A two-dimensional exciton moving across a magnetic field

An electron and a hole with mass ratio m_h/m_e = 1 have pseudomomentum K = 12 across a field B = 4, which puts their guiding centres K/B = 3 apart. In units with reduced mass and Coulomb coupling 1, their relative motion has H = ½p² + 2(x − 3)² + 2y² − 1/r. Enclose E, the lowest level with even parity under y → −y, in the 2D continuum.

Bounds, including intermediate ones, are rounded outwards (lower ones down, upper ones up). Gaps and percentages come from the printed numbers.

Expanded, H = H₀ − 1/r with H₀ = ½p² + 2r² − 12x + 18. Its normal modes have Ω = 2 along x; Ω = 2 along y. So its spectrum in the sector starts at E₀ = 2.

Dropping the harmonic terms leaves the Coulomb level n = 1/2, so E ≥ −2. Giving 0.43p² to the attraction puts its level n = 1/2 at −2/0.86. Then H₀ − 0.43p² starts at 2·√0.14 ≥ 0.7483. Together, E ≥ −1.5773. From above, the trial function e^(−λr) with n, abs(m) = 1/2, 0 has ⟨H⟩ = 0.5λ² − 2λ + 18 + 3/λ², and λ = 2.4 gives E ≤ 16.6009.

To prove E ≥ ε, show that H − ε has no negative eigenvalue. For a share t of the kinetic energy, write H − ε = [t(p² + λ²)/2 − 1/r] + W. The bracket is diagonal in the Sturmians, which are Coulomb functions with the common exponent λ and ⟨1/r⟩ = 1. Its entries are tλn − 1, with n = radial nodes + |m| + ½, so only the first few are negative. If W ≥ 0, then W ≥ WP(PWP)⁻¹PW for any projector P (Aronszajn), and with P on a few Sturmians that leaves a finite matrix. For one function φ, with w = ⟨s, Wφ⟩ on each Sturmian s, the determinant changes sign, so that one negative eigenvalue is lifted, if ⟨φ, Wφ⟩ + Σw²/(tλn − 1) < 0. Sturmians left out of a table have w = 0.

Take t = 0.41, λ = 2.5 and ε = 0.2. Then H₀ − 0.205p² starts at 2·√0.59 ≥ 1.5362. That is at least ε + tλ²/2 = 1.48125, so W ≥ 0. For the single Sturmian φ with n, abs(m) = 1/2, 0,
  Wφ = [0.7375/r + 14.675 + 2r² − 12x]φ.
The table has each operator's element between s and φ at λ = 1. By scaling, w is their sum with the weights 14.675/2.5 = 5.87, 2/2.5³ = 0.128 and −12/2.5² = −1.92, plus 0.7375 for s = φ.
s (n, abs(m)) | overlap | r² | x | w | tλn − 1 | w²/(tλn − 1)
1/2, 0 | 1/2 | 3/4 | 0 | 3.769 | −0.4875 | −29.14
3/2, 0 | −1/2 | −9/4 | 0 | −3.223 | 0.5375 | 19.33
3/2, 1 | 0 | 0 | 3/4 | −1.440 | 0.5375 | 3.858
5/2, 0 | 0 | 9/4 | 0 | 0.2880 | 1.5625 | 0.05308
5/2, 1 | 0 | 0 | −√3/4 | 0.8314 | 1.5625 | 0.4424
7/2, 0 | 0 | −3/4 | 0 | −0.09600 | 2.5875 | 0.0036
The last column and ⟨φ, Wφ⟩ = 3.769 add up to −1.7 < 0. That lifts the bracket's only negative entry, so E ≥ 0.2.

Now P takes all Sturmians with n ≤ N. The upper bound is Rayleigh–Ritz's in the same shells, with its own λ, and both are checked in interval arithmetic.
N | functions | λ | t | lower | upper | gap/binding | seconds, given λ
1/2 | 1 | 2.4 | 0.43 | 0.2 | 17 | 49 | 0.01
3/2 | 3 | 3 | 0.17 | 1.05 | 10.5 | 28 | 0.01
5/2 | 6 | 2.8 | 0.13 | 1.35 | 6.2 | 14 | 0.01
9/2 | 15 | 2.5 | 0.093 | 1.61 | 3.2 | 4.7 | 0.01
13/2 | 28 | 3 | 0.064 | 1.646 | 2.17 | 1.5 | 0.02
19/2 | 55 | 3 | 0.0619 | 1.6585 | 1.737 | 0.23 | 0.03
27/2 | 105 | 4 | 0.03776 | 1.65979 | 1.6628 | 0.0089 | 0.09
39/2 | 210 | 5 | 0.02518 | 1.659885 | 1.659915 | 8.8e-5 | 0.3
55/2 | 406 | 5 | 0.02518 | 1.65990334 | 1.659903714 | 1.1e-6 | 1
71/2 | 666 | 6 | 0.017 | 1.65990371155 | 1.65990371169 | 4.1e-10 | 1
The binding energy obeys 0.34009628831 ≤ E₀ − E ≤ 0.34009628845, and relative gaps use its lower end. The earlier lower bounds fall short of the best upper one by 1080% (free atom), 952% (shared kinetic energy) and 429% (one-function projection).

Perturbation theory from −2 adds 18.75 at first order, and −159/256 (|m| = 0) and −11.8125 (|m| = 1) at second order. Its total, 4.32, is above the best upper bound by 782% of the binding energy.

Keeping only the lowest angular momenta, at N = 39/2 and the same λ, with t searched afresh:
max abs(m) | its weight in ψ at N = 71/2 (uncertified) | lower | upper
0 | 0.1361 | 0.1 | 17
1 | 0.2562 | 0.90 | 9.6
2 | 0.2142 | 1.21 | 5.2
3 | 0.1595 | 1.39 | 3.4
4 | 0.1062 | 1.50 | 2.56

The best Ritz function's moments (uncertified), with the first trial's in brackets, are ⟨1/r⟩ ≈ 0.342 (4.80), ⟨x²⟩ ≈ 9.08 (0.130), ⟨y²⟩ ≈ 0.249 (0.130) and ⟨x⟩ ≈ 2.97 (0).

Varying K/B, which leaves E₀ the same:
K/B | binding at least | at most
0.3 | 3.31735 | 3.31737
1.8 | 0.61312 | 0.61317
3 | 0.34009 | 0.34010
3.9 | 0.25918 | 0.25922

The sector's lowest level of H + gx is concave in g, and its slope is the mean ⟨x⟩. So the chords between lower bounds at ±g and E ≤ 1.65990371169 enclose that mean.
g | lower at g | lower at −g | mean ≥ | ≤
4 | 11.46712538013 | −12.25255531690 | 2.4 | 3.5
0.4 | 2.82755789834 | 0.45138338494 | 2.91 | 3.03
0.04 | 1.77850975483 | 1.54088902036 | 2.965 | 2.976
The exciton's velocity is dE/dK = 1·(3 − ⟨x⟩), so 0.024 ≤ dE/dK ≤ 0.035, against 3 without the field.